Proving which of two geometries is lower: NiAl at 1.92 Å (doublet), in 6-31G

A. NiAl, with its nuclei 2.19 Å apart along z. We keep 13 electrons in 26 localized ROHF/6-31G orbitals of the doublet, and freeze 28 core electrons. They are 6 filled, 1 half filled, 3 empty valence and 16 outer. Its Hartree–Fock energy is −1748.28394 hartree.

B. NiAl, with its nuclei 1.92 Å apart along z. We keep 13 electrons in 26 localized ROHF/6-31G orbitals of the doublet, and freeze 28 core electrons. They are 6 filled, 1 half filled, 3 empty valence and 16 outer. Its Hartree–Fock energy is −1748.21915 hartree.

Each has a Hamiltonian H in its orbitals, defined by its integrals rounded to doubles. Let E(A) and E(B) be their lowest doublet energies, in this finite basis and not the continuum. They are in millihartree, each measured from its own Hartree–Fock energy as rounded above. Hartree–Fock means the solution that our iterations reach, which need not be the lowest. Bounds are proved, rounding errors included, and other numbers are only computed. The bounds on each energy are rounded outwards, and their sums and differences come from the printed numbers. A solve can stop short of its optimum, usually by under 0.1 millihartree, so two solves of the same program can differ slightly. We want the change in total energy from A to B, with the nuclei fixed. Hartree–Fock puts it at 64.79, so it is D = 64.79 + E(B) − E(A).

To gauge the correlation, we look at some of the strongest pair excitations, which move both electrons of a filled orbital i to an empty one a. Each couples to Hartree–Fock by K = (ia|ia) and lies Δ above it, so mixing in that one alone changes the energy by Δ/2 − √(Δ²/4 + K²).
A. Pair excitations: dπ′(Ni) → dxy(Ni) has K = 42 and Δ = 40, which give −26.5; dz²(Ni) → dxy(Ni) has K = 43 and Δ = 48, which give −25.2.
B. Pair excitations: dπ′(Ni) → dxy(Ni) has K = 41 and Δ = 61, which give −20.6; dz²(Ni) → dxy(Ni) has K = 43 and Δ = 73, which give −19.9.

A lower bound L comes from a semidefinite program that writes H − L as a sum of squares, plus terms that vanish at this electron number and spin. The P, Q and G conditions supply the squares O†O in which O is a sum of terms a_p a_q (P), of terms a†_p a†_q (Q), or of terms a†_p a_q and a constant (G). The T2′ condition supplies (C + u)†(C + u) + (C + v)(C + v)†, whose three-body parts cancel. Here C is a sum of cubic terms a†_p a_q a_r, and u and v are sums of single annihilators. We take the state with S_z = S, and use the terms of T2′ that change S_z by ½. The dual program minimizes the energy over one- and two-electron density matrices that give the vanishing terms a zero mean and no allowed square a negative one. No real state need have these relaxed density matrices. A square's mean is a quadratic form in its coefficients, so each condition says that this form's matrix has no negative eigenvalue. To write it, we normal-order the terms with respect to Hartree–Fock, and count distinct products of spin-orbital operators as orthonormal.

Upper bounds come from selected-CI trial states. For each energy we try two or more choices of orbitals and starting point, suggested by a rough solve with T2′ in full, and keep the most promising.

Errors don't cancel when we bound each energy separately: a lower bound on D needs lower bounds on the energies that it adds and upper bounds on those that it subtracts. We first compute a series of bounds on each energy, from cheap to costly. To see which of them matter for D, we then start from the cheapest and bring in the others one at a time. Each step goes where the slack is, as judged from the bounds already in use. We estimate each energy as its trial state's plus the second-order perturbation correction, and a bound's slack as its distance from that estimate. If a lower bound passes the estimate, we measure the slack from that bound instead. Where a second-order correction has too many terms to sum, we estimate it from a random sample of them. Until the sign of D is proved, we aim to prove the sign of its present estimate. A lower bound is raised by allowing T2′ on more index triples pqr, with any u and v. Occupied means filled or half filled in Hartree–Fock, and outer orbitals are the empty ones beyond the valence shells. We give the lowest eigenvalue of that T2′ matrix at the previous lower bound's relaxed density matrices, in thousandths. A negative eigenvalue is a violation, and any above −0.05 is shown as 0.

We start with the smallest trial states, and the lower bounds from P, Q and G alone:
energy | determinants | in | upper bound | correction | estimate | lower bound
E(A) | 3,000 | natural orbitals | −291.88 | −67.63 | −359.51 | −448.32
E(B) | 998 | natural orbitals | −291.39 | −98.20 | −389.59 | −473.47
So D ≥ 64.79 − 473.47 + 291.88 = −116.80 and D ≤ 64.79 − 291.39 + 448.32 = 221.72, and we estimate D ≈ 34.71.

Step 1, aiming to prove D > 0. The slack that we can reduce is 67.63 above E(A) and 83.88 below E(B).
We take the next lower bound on E(B), which allows T2′ on the 3136 triples with at least two indices occupied, where the lowest eigenvalue is −62.9. Then E(B) ≥ −449.09, which gains 24.38.
So D ≥ 64.79 − 449.09 + 291.88 = −92.42.

Step 2, aiming to prove D > 0. The slack that we can reduce is 67.63 above E(A) and 59.50 below E(B).
We take the next trial state for E(A), of about 15,000 determinants. Then E(A) ≤ −319.53, which gains 27.65, and the correction of −33.07 makes the estimate −352.60.
So D ≥ 64.79 − 449.09 + 319.53 = −64.77.

Step 3, aiming to prove D > 0. The slack that we can reduce is 33.07 above E(A) and 59.50 below E(B).
We take the next lower bound on E(B), which allows T2′ on the 5800 triples with at most one outer index, where the lowest eigenvalue is −43.1. Then E(B) ≥ −408.60, which gains 40.49.
So D ≥ 64.79 − 408.60 + 319.53 = −24.28.

Step 4, aiming to prove D > 0. The slack that we can reduce is 33.07 above E(A) and 19.01 below E(B).
We take the next trial state for E(A), of about 300,000 determinants. Then E(A) ≤ −345.59, which gains 26.06, and the correction of −7.88 makes the estimate −353.47.
So D ≥ 64.79 − 408.60 + 345.59 = 1.78.

That proves that A lies below B. We go on to narrow the interval.

Step 5. The slack that we can reduce is 94.85 below E(A), 7.88 above E(A), 19.01 below E(B) and 98.20 above E(B).
We take the next trial state for E(B), of about 10,000 determinants. Then E(B) ≤ −344.83, which gains 53.44, and the correction of −36.07 makes the estimate −380.90.
So D ≤ 64.79 − 344.83 + 448.32 = 168.28.

Step 6. The slack that we can reduce is 94.85 below E(A), 7.88 above E(A), 27.70 below E(B) and 36.07 above E(B).
We take the next lower bound on E(A), which allows T2′ on the 3136 triples with at least two indices occupied, where the lowest eigenvalue is −66.4. Then E(A) ≥ −426.61, which gains 21.71.
So D ≤ 64.79 − 344.83 + 426.61 = 146.57.

Step 7. The slack that we can reduce is 73.14 below E(A), 7.88 above E(A), 27.70 below E(B) and 36.07 above E(B).
We take the next lower bound on E(A), which allows T2′ on the 5800 triples with at most one outer index, where the lowest eigenvalue is −43.7. Then E(A) ≥ −386.45, which gains 40.16.
So D ≤ 64.79 − 344.83 + 386.45 = 106.41.

Step 8. The slack that we can reduce is 32.98 below E(A), 7.88 above E(A), 27.70 below E(B) and 36.07 above E(B).
We take the next trial state for E(B), of about 200,000 determinants. Then E(B) ≤ −369.91, which gains 25.08, and the correction of −10.38 makes the estimate −380.29.
So D ≤ 64.79 − 369.91 + 386.45 = 81.33.

Step 9. The slack that we can reduce is 32.98 below E(A), 7.88 above E(A), 28.31 below E(B) and 10.38 above E(B).
We take the next lower bound on E(A), which allows T2′ on all 17576 triples, where the lowest eigenvalue is −15.7. Then E(A) ≥ −370.94, which gains 15.51.
So D ≤ 64.79 − 369.91 + 370.94 = 65.82.

Step 10. The slack that we can reduce is 7.88 above E(A), 28.31 below E(B) and 10.38 above E(B).
We take the next lower bound on E(B), which allows T2′ on all 17576 triples, where the lowest eigenvalue is −13.4. Then E(B) ≥ −393.07, which gains 15.53.
So D ≥ 64.79 − 393.07 + 345.59 = 17.31.

Step 11. The slack that we can reduce is 7.88 above E(A) and 10.38 above E(B).
We take the next trial state for E(B), of about 2 million determinants. Then E(B) ≤ −376.85, which gains 6.94, and the correction of −2.45 makes the estimate −379.30.
So D ≤ 64.79 − 376.85 + 370.94 = 58.88.

Step 12. The slack that we can reduce is 7.88 above E(A).
We take the next trial state for E(A), of about 1.5 million determinants. Then E(A) ≤ −350.88, which gains 5.29, and the correction of −2.98 makes the estimate −353.86.
So D ≥ 64.79 − 393.07 + 350.88 = 22.60.

Step 13. The slack that we can reduce is 2.98 above E(A).
We take the next trial state for E(A), of about 3 million determinants. Then E(A) ≤ −352.20, which gains 1.32, and the correction of −1.79 makes the estimate −353.99.
So D ≥ 64.79 − 393.07 + 352.20 = 23.92.

In the end 23.92 ≤ D ≤ 58.88, which is about 15.0 to 36.9 kcal/mol. The estimated slack that remains is 30.72 in the lower bounds and 4.24 in the upper bounds.